Ground-state bootstrap of an anharmonic well in a magnetic field

A spinless particle of unit mass and charge moves in ℝ², with ħ = 1, in a uniform field B = 1 across the plane. H = ½(p − A)² + V, with A = ½B(−y, x) and
  V = −x² + x⁴ + 0.1y⁴ − y.
Bound the ground energy E₀ on both sides.

Bounds, including those on V and trial energies, are rounded outwards (lower ones down, upper ones up). Widths, growth factors and percentages come from the printed numbers, and keep two significant digits.

Expanded,
  H = 0.5p_x² + 0.5p_y² − 0.5xp_y + 0.5yp_x + x⁴ + 0.1y⁴ − 0.875x² + 0.125y² − y.
Means are averaged over the symmetry x → −x with complex conjugation. The equations of motion are
  i[H, x] = p_x + 0.5y
  i[H, y] = p_y − 0.5x
  i[H, p_x] = 0.5p_y − 4x³ + 1.75x
  i[H, p_y] = −0.5p_x − 0.4y³ − 0.25y + 1
and stationarity gives
  O = x: ⟨p_x⟩ + 0.5⟨y⟩ = 0
  O = p_y: −0.5⟨p_x⟩ − 0.4⟨y³⟩ − 0.25⟨y⟩ + 1 = 0
  O = xy: ⟨xp_y⟩ + ⟨yp_x⟩ − 0.5⟨x²⟩ + 0.5⟨y²⟩ = 0
  O = xp_x: ⟨p_x²⟩ + 0.5⟨xp_y⟩ + 0.5⟨yp_x⟩ − 4⟨x⁴⟩ + 1.75⟨x²⟩ = 0
  O = yp_y: ⟨p_y²⟩ − 0.5⟨xp_y⟩ − 0.5⟨yp_x⟩ − 0.4⟨y⁴⟩ − 0.25⟨y²⟩ + ⟨y⟩ = 0
No operator lowers the ground energy, so ⟨O†[H, O]⟩ ≥ 0:
  O = x − iy: −⟨xp_y⟩ + ⟨yp_x⟩ + 0.5⟨x²⟩ + 0.5⟨y²⟩ + 1 ≥ 0
  O = p_x + ip_y: −0.5⟨p_x²⟩ − 0.5⟨p_y²⟩ + 4⟨x³p_y⟩ − 0.4⟨y³p_x⟩ − 1.75⟨xp_y⟩ − 0.25⟨yp_x⟩ + ⟨p_x⟩ + 6⟨x²⟩ + 0.6⟨y²⟩ − 0.75 ≥ 0
  O = p_x − ip_y: 0.5⟨p_x²⟩ + 0.5⟨p_y²⟩ − 4⟨x³p_y⟩ + 0.4⟨y³p_x⟩ + 1.75⟨xp_y⟩ + 0.25⟨yp_x⟩ − ⟨p_x⟩ + 6⟨x²⟩ + 0.6⟨y²⟩ − 0.75 ≥ 0
  O = p_x − ix: −⟨p_x²⟩ + 0.5⟨xp_y⟩ − 0.5⟨yp_x⟩ − 4⟨x⁴⟩ + 7.75⟨x²⟩ − 0.375 ≥ 0
  O = p_y − iy: −⟨p_y²⟩ + 0.5⟨xp_y⟩ − 0.5⟨yp_x⟩ − 0.4⟨y⁴⟩ + 0.35⟨y²⟩ + ⟨y⟩ + 0.625 ≥ 0

The lowest Landau level and V ≥ −1.268, which a sum of squares proves, give E₀ ≥ −0.768. With mixed moments, H equals −0.28 + v†Gv, where the positive pivots of G's Gaussian elimination show that it is a sum of squares:
  v = (ip_y, p_x, y², x², y, ix, 1), G = [0.5, 0.226, 0.155, 0, 0.334, −0.25, −0.486; 0.226, 0.5, 0, 0, 0.25, −0.43, 0; 0.155, 0, 0.1, 0, 0, −0.0218, −0.157; 0, 0, 0, 1, 0, 0, −0.628; 0.334, 0.25, 0, 0, 0.439, −0.246, −0.345; −0.25, −0.43, −0.0218, 0, −0.246, 0.381, 0.068; −0.486, 0, −0.157, −0.628, −0.345, 0.068, 1.044], pivots ≈ 0.50, 0.40, 0.040, 1.0, 0.0041, 0.0034, 0.024
So E₀ ≥ −0.28.

By themselves, squares O†O with O above weight 2 add nothing, since their leading terms can't cancel. They count in the rows that impose both ⟨O†O⟩ ≥ 0 and ⟨O†[H, O]⟩ ≥ 0. The weights are 1 for x and y and 2 for each momentum. The table has the least and greatest ⟨H⟩ that the constraints allow, for all O up to a weight, from exactly checked semidefinite duals. The width between them is relative to E₀ − min V ≈ 1.38.

constraints | free moments | lower | upper | width | seconds
squares only | 16 | −0.26 | none | — | 0.02
both, weight 2 | 13 | −0.26 | 0.54 | 0.58 | 0.04
both, weight 3 | 27 | 0.1032 | 0.184 | 0.059 | 0.09
both, weight 4 | 43 | 0.111021 | 0.1130 | 0.0014 | 0.5
both, weight 5 | 70 | 0.11106551 | 0.1110679 | 1.7×10⁻⁶ | 3

A trial state with 46 oscillator states a mode gives E₀ ≤ 0.11106575. With constraints left out at weight 4, each bound's distance from the opposite end of the best interval, [0.11106551, 0.11106575], grows by the factor in brackets:

restriction | lower | upper
momenta appear in no product | 0.094 (×380) | 0.53 (×220)
no product of two momenta | 0.11059 (×11) | 0.1137 (×1.4)
no O above weight 2 mixes variables | 0.11019 (×20) | 0.1183 (×3.7)
⟨O†[H, O]⟩ ≥ 0 only to weight 3, stationarity kept | 0.1035 (×170) | 0.184 (×38)
⟨O†O⟩ only to weight 3 | 0.1067 (×98) | 0.146 (×18)

With ⟨H⟩ at most the trial state's energy, the constraints bound other means, beside uncertified values.

mean of | certified at weight 4 | an optimum with squares only
L = xp_y − yp_x | [0.61640, 0.61675] | 0.64
x² + y² | [1.95405, 1.95480] | 2.19
y | [1.10602, 1.10621] | 1.10
x² − y² | [−1.21745, −1.21678] | −0.94
(x² + y²)² | [5.8364, 5.8393] | 6.51

The trial states (x + iy)ᵐ exp(−(x² + y²)/4v) have energies
  m = 0: 0.25/v − 0.75v + 3.3v² ≤ 0.850 at v = 0.38
  m = 1: 0.5/v − 0.5 − 1.5v + 9.9v² ≤ 1.597 at v = 0.32
At B = 0, weight 4 and a trial state put the ground energy in [0.018145, 0.018203], so the diamagnetic shift is in [0.0928625, 0.0929208]. Keeping the zero-field state adds B²⟨x² + y²⟩/8 ≈ 0.245, which is 160% above the shift's upper bound. In other fields, at weight 4:

B | E₀ | ⟨xp_y − yp_x⟩
0.5 | [0.0418, 0.0447] | [0.3006, 0.3018]
1.5 | [0.2199, 0.2212] | [0.9566, 0.9582]
2 | [0.36144, 0.36215] | [1.3276, 1.3291]